Glauber dynamics of the Ising ferromagnet in a field on the martini lattice

Every site of the martini lattice, a honeycomb with every second site replaced by a triangle (each triangle site has 2 triangle bonds and 1 linking bond; each lone site has 3 linking bonds) has a spin + or −. A configuration's weight has a factor 5/4 per triangle bond with equal spins, 3 per linking bond with equal spins and 5 per +. At rate 1 each site is redrawn given the rest. Bound the generator's least nonzero decay rate Δ, for all large periodic systems whose sides are multiples of 6 cells.

All bounds and ranges are rounded outwards (lower limits down, upper ones up). The percentage width comes from the printed bounds.

Dobrushin's bound. A one-site difference between two coupled copies heals at rate 1. It spreads to a neighbour no faster than its influence, the total variation by which it changes that neighbour's law. So Δ ≥ 1 − Σ influence. Throughout, outside neighbours are treated as independent, even if shared or adjacent, which only adds cases. A site's law, as one neighbour (the partner) changes, with one row for each value of its odds:
other neighbours | odds +:− without the partner | P(+) if the partner is +, − | influence (decimals rounded up)
triangle site, triangle bond:
triangle +, linking + | 75:4 | 375/391, 15/16 | 135/6256
triangle +, linking − | 25:12 | 125/173, 5/8 | 135/1384
triangle −, linking + | 12:1 | 15/16, 48/53 | 27/848
triangle −, linking − | 4:3 | 5/8, 16/31 | 27/248
triangle site, linking bond:
triangle ++ | 125:16 | 375/391, 125/173 | 0.2366
triangle +− | 5:1 | 15/16, 5/8 | 5/16
triangle −− | 16:5 | 48/53, 16/31 | 640/1643
lone site, linking bond:
linking ++ | 45:1 | 135/136, 15/16 | 15/272
linking +− | 5:1 | 15/16, 5/8 | 5/16
linking −− | 5:9 | 5/8, 5/32 | 15/32
With the largest influences rounded up, weighting triangle and lone sites 8:11 multiplies each term by the neighbour's weight over the site's, and 1 − max(2·27/248 + (11/8)·15/32, (24/11)·0.3896) gives Δ ≥ 0.137.

Pairs. Minus the generator is a sum H of projectors hₓ = 1 − (conditional average over site x), which commute unless adjacent, so H² ≥ H + Σ{h,h′} over bonds. Also {h,h′} ≥ −c(th + h′/t) for any t > 0, with c the two sites' maximal correlation given the rest. The largest distinct values:
bond | their odds without each other | joint weights | c²
triangle | 25:12, 25:12 | [[625,240], [240,144]] | 32400²/(865·384·865·384) = 18225/1915456
triangle | 25:12, 4:3 | [[125,75], [48,45]] | 2025²/(200·93·173·120) = 3645/343232
triangle | 12:1, 4:3 | [[240,144], [16,15]] | 1296²/(384·31·256·159) = 729/210304
triangle | 4:3, 4:3 | [[80,48], [48,45]] | 1296²/(128·93·128·93) = 729/61504
linking | 125:16, 5:9 | [[1875,1125], [80,432]] | 720000²/(3000·512·1955·1557) = 0.1109
linking | 5:1, 5:9 | [[75,45], [5,27]] | 1800²/(120·32·80·72) = 75/512
linking | 16:5, 5:1 | [[240,16], [25,15]] | 3200²/(256·40·265·31) = 0.1217
linking | 16:5, 5:9 | [[240,144], [25,135]] | 28800²/(384·160·265·279) = 0.1826
So c ≤ 27/248 on triangle bonds and 0.4274 on linking bonds. Then weighting triangle and lone sites 2:3 multiplies each term by the neighbour's weight over the site's, and 1 − max(2·27/248 + (3/2)·0.4274, 2·0.4274) gives Δ ≥ 0.141.

The coefficient of h may depend on the other sites, which h leaves alone. An exact check shows {h,h′} + ah + a′h′ ≥ 0 with these a, listed by the site's odds without its partner, for partner +, −:
triangle site, triangle bond: 75:4 → 0.11, −0.07; 25:12 → 0.14, 0.03; 12:1 → 0.13, −0.08; 4:3 → 0.17, 0.05
lone site, linking bond: 45:1 → 0.18, −0.11; 5:1 → 0.32, 0.04; 5:9 → 0.45, 0.18
triangle site, linking bond: 125:16 → 0.32, 0.26; 5:1 → 0.48, 0.34; 16:5 → 0.69, 0.44
Over its bonds, a site's a add up, for example, to −0.07 + 0.13 + 0.48 = 0.54 amid triangle +−, linking + (triangle); 2·0.14 + 0.26 = 0.54 amid triangle ++, linking − (triangle); 0.03 + 0.17 + 0.34 = 0.54 amid triangle +−, linking − (triangle); −2·0.08 + 0.69 = 0.53 amid triangle −−, linking + (triangle); 3·0.18 = 0.54 amid linking +++ (lone); −0.11 + 2·0.32 = 0.53 amid linking ++− (lone); 2·0.04 + 0.45 = 0.53 amid linking +−− (lone). The largest possible sum is 0.54, so Δ ≥ 0.46.

Clusters. A semidefinite program shares the products in H² among the bonds and the connected sets of k sites, so that each set's Σb{h,h′} + Σah is ≥ 0 for every boundary. Then Δ ≥ 1 − Σa, summed over the sets that contain a site.
k | shapes | boundary cases | Δ ≥ (each a constant) | Δ ≥ (each a depends on the neighbours) | unknowns in the latter | seconds
2 | 2 | 19 | 0.143 | 0.474 | 20 | 0.02
3 | 3 | 59 | 0.263 | 0.578 | 66 | 0.1
4 | 4 | 107 | 0.483 | 0.663 | 110 | 0.7
5 | 5 | 241 | 0.516 | 0.682 | 190 | 12
Without the positive products of non-neighbours, k = 5 gives 0.511.

Upper bound. Δ ≤ ⟨H²⟩/⟨H⟩ for any test function. Take Σεₓuₓ, with u = 1, −1 on +, − and ε of one sign, of size 1:3 on triangle and lone sites. With dₓ = hₓuₓ, the ratio is 1 + 2Σ_bonds Re(ε*ε′)⟨dd′⟩/Σ_sites |ε|²⟨d²⟩. Each average lies between its extremes over all boundary conditions of a surrounding patch:
patch | ⟨d²⟩ triangle | ⟨d²⟩ lone | ⟨dd′⟩ triangle | ⟨dd′⟩ linking | Δ ≤
6 sites (0.01 s) | 0.172 to 0.291 | 0.0611 to 0.0999 | −0.0181 to −0.0039 | −0.0288 to −0.0149 | 0.836
10 sites (0.02 s) | 0.175 to 0.194 | 0.0622 to 0.0742 | −0.00509 to −0.00416 | −0.0221 to −0.015 | 0.764
14 sites (0.04 s) | 0.175 to 0.187 | 0.0623 to 0.0694 | −0.00492 to −0.00416 | −0.018 to −0.0152 | 0.749
20 sites (0.6 s) | 0.175 to 0.178 | 0.0623 to 0.0651 | −0.00429 to −0.00418 | −0.0161 to −0.0152 | 0.734
Per cell, the last is 1 + (−6·0.00418 − 18·0.0152)/(3·0.178 + 9·0.0651). So 0.682 ≤ Δ ≤ 0.734, a width of 7.1% of the upper bound.